Adsorbed layer on the stuffed honeycomb lattice, with V₁, V₁′, V₂, V₃, ε_A and ε_B

The infinite stuffed honeycomb lattice consists of the integer points (x, y), of type A where x − y is divisible by 3 and B elsewhere, with metric R² = x² + xy + y². Each site has an occupation n = 0 or 1, and H = Σ V nᵢnⱼ, counting each pair once, with couplings labelled by symmetry class. A particle also costs ε_A on type A and ε_B on type B. The particles model adatoms on the top (A) and hollow (B) sites of a close-packed layer, ignoring any lower symmetry of the substrate.

class | R² | example | pairs per site
1 | 1 | (0,0) to (1,0), A–B | 2
1′ | 1 | (1,0) to (0,1), B–B | 1
2 | 3 | (2,0) to (0,1), B–B | 2
3 | 4 | (0,0) to (2,0), A–B | 2

Bound the least energy per site E₀ at each coverage θ from 0 to 1, for (V₁, V₁′, V₂, V₃, ε_A, ε_B) = (5, 5, 4, 1, 0, 1), (12, −9, 8, 3, 6, 0) and (12, −5, 3, −1, 0, 3).

With spatial averages θ = ⟨n⟩ and P = ⟨nᵢnⱼ⟩, the energy per site is E = 2V₁P₁ + V₁′P₁′ + 2V₂P₂ + 2V₃P₃ + (1/3)ε_A θ_A + (2/3)ε_B θ_B. An inequality that holds in every state of a small cluster can be averaged over all the cluster's symmetry images. That makes it a linear constraint on these moments in any configuration, periodic or not. Below, a, b, c, … are the values on a cluster's sites, in order, and brackets give the classes of their pairs. Coexisting domains of two structures attain the chord between their points (θ, E). Kanamori's method proves a chord to be E₀ by writing E minus the chord as a sum of nonnegative terms. Overall θ = (θ_A + 2θ_B)/3.

For (5, 5, 4, 1, 0, 1), E = (2/3)θ_B + 10P₁ + 5P₁′ + 8P₂ + 2P₃. A search of periodic cells suggests these structures, with moments (θ_A, θ_B, P₁, P₁′, P₂, P₃):
I: the empty lattice; (0, 0, 0, 0, 0, 0); θ = 0, E = 0
II: particles on type A and vacancies on type B; (1, 0, 0, 0, 0, 0); θ = 1/3, E = 0
III: particles only at (0,0), (3,0), (0,1), (1,1), (2,1), (0,3), with periods (2,2), (−2,4) (12-site 2×2 cell); (1, 1/4, 1/4, 0, 0, 1/4); θ = 1/2, E = 19/6
IV: vacancies only at (1,0), (2,0), (0,1), (2,1), with periods (3,0), (0,3) (9-site √3×√3 cell); (1, 1/3, 1/3, 1/9, 0, 1/3); θ = 5/9, E = 43/9
V: vacancies only where x − y ≡ 1, 5 mod 6 (6-site cell); (1, 1/2, 1/2, 1/6, 1/6, 1/2); θ = 2/3, E = 17/2
VI: vacancies only at (0,1), (2,1), with periods (3,0), (0,3) (9-site √3×√3 cell); (1, 2/3, 2/3, 4/9, 1/3, 2/3); θ = 7/9, E = 40/3
VII: vacancies only at (0,1), (2,1), with periods (2,2), (−2,4) (12-site 2×2 cell); (1, 3/4, 3/4, 1/2, 1/2, 3/4); θ = 5/6, E = 16
VIII: the full lattice; (1, 1, 1, 1, 1, 1); θ = 1, E = 77/3

Chord I–II is exact, as E = (2/3)θ_B + 10P₁ + 5P₁′ + 8P₂ + 2P₃ ≥ 0.
On the right triangle a (0,0), b (2,0), c (0,1) [types ABB; ac in class 1; bc in 2; ab in 3], the integer N = a+b+c has ⟨N⟩ = θ_A + 2θ_B and ⟨N²⟩ = θ_A + 2θ_B + 2P₁ + 2P₂ + 2P₃, so (N−1)(N−2) ≥ 0 gives L₁ = 1 − θ_A − 2θ_B + P₁ + P₂ + P₃ ≥ 0.
On the triangle a (−1,0), b (0,0), c (0,1) [types BAB; ab, bc in 1; ac in 2], (a+b+c−1)(a+b+c−2) ≥ 0 gives L₂ = 1 − θ_A − 2θ_B + 2P₁ + P₂ ≥ 0.
Chord II–III is exact, as E − (19θ − 19/3) = 2L₁ + 4L₂ + (1/3)(1 − θ_A) + 5P₁′ + 2P₂ ≥ 0.
On (0,0), (1,0) [types AB; in class 1], L₃ = ⟨(1−a)(1−b)⟩ = 1 − θ_A − θ_B + P₁ ≥ 0.
On the centred triangle a (1,−1), b (1,0), c (2,0), d (0,1) [types BBBB; ab, bc, bd in 1′; ac, ad, cd in 2], N = a+b+c+d has ⟨N⟩ = 4θ_B and ⟨N²⟩ = 4θ_B + 6P₁′ + 6P₂, so (N−1)(N−2) ≥ 0 gives L₄ = 1 − 4θ_B + 3P₁′ + 3P₂ ≥ 0.
Chord III–IV is exact, as E − (29θ − 34/3) = 2L₁ + (1/3)L₂ + (22/3)L₃ + (5/3)L₄ + (2/3)P₂ ≥ 0.
On (0,0), (2,0) [types AB; in class 3], L₅ = ⟨(1−a)(1−b)⟩ = 1 − θ_A − θ_B + P₃ ≥ 0.
On the centred triangle a (1,−1), b (−1,0), c (0,0), d (0,1) [types BBAB; ac, bc, cd in 1; ab, ad, bd in 2], N = a+b+c+d has ⟨N⟩ = θ_A + 3θ_B and ⟨N²⟩ = θ_A + 3θ_B + 6P₁ + 6P₂, so (N−2)(N−3) ≥ 0 gives L₆ = 3 − 2θ_A − 6θ_B + 3P₁ + 3P₂ ≥ 0.
Chord IV–V is exact, as E − ((67/2)θ − 83/6) = 7L₃ + (5/3)L₄ + 2L₅ + L₆ + (1/6)(1 − θ_A) ≥ 0.
On the sites of L₄, N = a+b+c+d has ⟨N⟩ = 4θ_B and ⟨N²⟩ = 4θ_B + 6P₁′ + 6P₂, so (N−2)(N−3) ≥ 0 gives L₇ = 3 − 8θ_B + 3P₁′ + 3P₂ ≥ 0.
Chord V–VI is exact, as E − ((87/2)θ − 41/2) = 7L₃ + 2L₅ + L₆ + (5/3)L₇ + (7/2)(1 − θ_A) ≥ 0.
On (2,0), (0,1) [types BB; in class 2], L₈ = ⟨(1−a)(1−b)⟩ = 1 − 2θ_B + P₂ ≥ 0.
Chord VI–VII is exact, as E − (48θ − 24) = 10L₃ + 2L₅ + (5/3)L₇ + 3L₈ + 4(1 − θ_A) ≥ 0.
On (1,0), (0,1) [types BB; in class 1′], L₉ = ⟨(1−a)(1−b)⟩ = 1 − 2θ_B + P₁′ ≥ 0.
Chord VII–VIII is exact, as E − (58θ − 97/3) = 10L₃ + 2L₅ + 8L₈ + 5L₉ + (22/3)(1 − θ_A) ≥ 0.

So at chemical potential μ the ground state has θ = 1/3 for 0 < μ < 19, θ = 1/2 for 19 < μ < 29, θ = 5/9 for 29 < μ < 67/2, θ = 2/3 for 67/2 < μ < 87/2, θ = 7/9 for 87/2 < μ < 48 and θ = 5/6 for 48 < μ < 58. A linear program at fixed θ also bounds E₀, starting from the range that the one-site moments leave each term alone (Fréchet's inequalities). The table gives its bound at the θ of II, III, IV, V, VI and VII as larger clusters are admitted, and the worst gap there, relative to the 41/12 by which III beats a random arrangement with the same θ, which has E = 79/12.

θ | 1/3 | 1/2 | 5/9 | 2/3 | 7/9 | 5/6 | gap
each term alone (Fréchet) | 0 | 1/3 | 7/3 | 19/3 | 115/9 | 16 | 83%
plus L on ≤ 3 sites | 0 | 19/6 | 38/9 | 19/3 | 115/9 | 16 | 63%
plus L on ≤ 4 sites | 0 | 19/6 | 43/9 | 17/2 | 40/3 | 16 | 0

For (12, −9, 8, 3, 6, 0), E = 2θ_A + 24P₁ − 9P₁′ + 16P₂ + 6P₃. The candidates are:
I: θ = 0, E = 0
IX: particles only at (0,1), (2,1), with periods (3,0), (0,3) (9-site √3×√3 cell); (0, 1/3, 0, 1/9, 0, 0); θ = 2/9, E = −1
X: particles only where x − y ≡ 1, 2 mod 6 (6-site cell); (0, 1/2, 0, 1/3, 1/6, 0); θ = 1/3, E = −1/3
XI: particles only at (1,0), (2,0), (0,1), (0,2), with periods (3,0), (0,3) (9-site √3×√3 cell); (0, 2/3, 0, 4/9, 1/3, 0); θ = 4/9, E = 4/3
XII: vacancies on type A and particles on type B; (0, 1, 0, 1, 1, 0); θ = 2/3, E = 7
VIII: θ = 1, E = 39

On the sites of L₄, N = a−b+c+d has ⟨N⟩ = 2θ_B and ⟨N²⟩ = 4θ_B − 6P₁′ + 6P₂, so N(N−1) ≥ 0 gives L₁₀ = θ_B − 3P₁′ + 3P₂ ≥ 0.
Chord I–IX is exact, as E + (9/2)θ = 3L₁₀ + (7/2)θ_A + 24P₁ + 7P₂ + 6P₃ ≥ 0.
On (2,0), (0,1), (1,2) [types BBB; all pairs in class 2], (a+b+c−1)(a+b+c−2) ≥ 0 gives L₁₁ = 1 − 3θ_B + 3P₂ ≥ 0.
Chord IX–X is exact, as E − (6θ − 7/3) = 3L₁₀ + (7/3)L₁₁ + 24P₁ + 6P₃ ≥ 0.
On a (1,−1), b (0,0), c (1,0), d (2,0), e (0,1) [types BABBB; ab, bc, be in 1; ac, cd, ce in 1′; ad, ae, de in 2; bd in 3], N = a+b−c+d+e has ⟨N⟩ = θ_A + 2θ_B and ⟨N²⟩ = θ_A + 4θ_B + 2P₁ − 6P₁′ + 6P₂ + 2P₃, so (N−1)(N−2) ≥ 0 gives L₁₂ = 1 − θ_A − θ_B + P₁ − 3P₁′ + 3P₂ + P₃ ≥ 0.
Chord X–XI is exact, as E − (15θ − 16/3) = (7/3)L₁₁ + 3L₁₂ + 21P₁ + 3P₃ ≥ 0.
Chord XI–XII is exact, as E − ((51/2)θ − 10) = 3L₁ + 4L₂ + 3L₁₂ + (7/2)θ_A + 10P₁ ≥ 0.
Chord XII–VIII is exact, as E − (96θ − 57) = 24L₃ + 6L₅ + 16L₈ + 2(1 − θ_B) + 9(1 − P₁′) ≥ 0.
So θ = 2/9 for −9/2 < μ < 6, θ = 1/3 for 6 < μ < 15, θ = 4/9 for 15 < μ < 51/2 and θ = 2/3 for 51/2 < μ < 96.

For (12, −5, 3, −1, 0, 3), E = 2θ_B + 24P₁ − 5P₁′ + 6P₂ − 2P₃. The candidates are:
I: θ = 0, E = 0
XIII: particles only where 4x − y ≡ 0, 2, 10 mod 12 (12-site cell); (1/4, 1/4, 0, 1/12, 0, 1/6); θ = 1/4, E = −1/4
II: θ = 1/3, E = 0
XIV: particles only where 4x − y ≡ 0, 2, 7, 8, 10, 11, 13, 14, 19 mod 21 (21-site √7×√7 cell); (1/7, 4/7, 0, 3/7, 2/7, 1/7); θ = 3/7, E = 3/7
XII: θ = 2/3, E = 3
VIII: θ = 1, E = 25

On (0,0), (1,0), (2,0) [types ABB; ab in 1; bc in 1′; ac in 3], (a+b−c)(a+b−c−1) ≥ 0 gives L₁₃ = θ_B + P₁ − P₁′ − P₃ ≥ 0.
On (0,0), (2,0), (0,2) [types ABB; ab, ac in 3; bc in a further class 3′, with R² = 4], (b+c−a)(b+c−a−1) ≥ 0 gives θ_A − 2P₃ + P₃′ ≥ 0. On a (1,0), b (2,0), c (0,1), d (2,1), e (0,2) [types BBBBB; ab, ac, bd, ce in 1′; ad, ae, bc, de in 2; be, cd in 3′], N = a−b−c+d+e has ⟨N⟩ = θ_B and ⟨N²⟩ = 5θ_B − 8P₁′ + 8P₂ − 4P₃′, so N(N−1) ≥ 0 gives θ_B − 2P₁′ + 2P₂ − P₃′ ≥ 0. Adding these two cancels P₃′ and leaves L₁₄ = θ_A + θ_B − 2P₁′ + 2P₂ − 2P₃ ≥ 0.
Chord I–XIII is exact, as E + θ = L₁₀ + (4/3)L₁₃ + (1/3)L₁₄ + (68/3)P₁ + (7/3)P₂ ≥ 0.
On the sites of L₆, N = a+b+c+d has ⟨N⟩ = θ_A + 3θ_B and ⟨N²⟩ = θ_A + 3θ_B + 6P₁ + 6P₂, so (N−1)(N−2) ≥ 0 gives L₁₅ = 1 − θ_A − 3θ_B + 3P₁ + 3P₂ ≥ 0.
Chord XIII–II is exact, as E − (3θ − 1) = L₁₀ + 2L₁₃ + L₁₅ + 19P₁ ≥ 0.
On (1,0), (2,0), (0,1) [types BBB; ab, ac in 1′; bc in 2], (b+c−a)(b+c−a−1) ≥ 0 gives L₁₆ = θ_B − 2P₁′ + P₂ ≥ 0.
Chord II–XIV is exact, as E − ((9/2)θ − 3/2) = 2L₁₃ + (3/2)L₁₅ + (3/2)L₁₆ + (35/2)P₁ ≥ 0.
On the sites of L₅, L₁₇ = ⟨a(1−b)⟩ = θ_A − P₃ ≥ 0.
Chord XIV–XII is exact, as E − ((54/5)θ − 21/5) = (33/10)L₂ + (9/10)L₁₂ + (23/10)L₁₃ + (3/5)L₁₇ + (71/5)P₁ ≥ 0.
Chord XII–VIII is exact, as E − (66θ − 41) = 22L₃ + 6L₈ + 2L₁₃ + 10(1 − θ_B) + 3(1 − P₁′) ≥ 0.
So θ = 1/4 for −1 < μ < 3, θ = 1/3 for 3 < μ < 9/2, θ = 3/7 for 9/2 < μ < 54/5 and θ = 2/3 for 54/5 < μ < 66.

The searches whose results were kept took 0.5 s.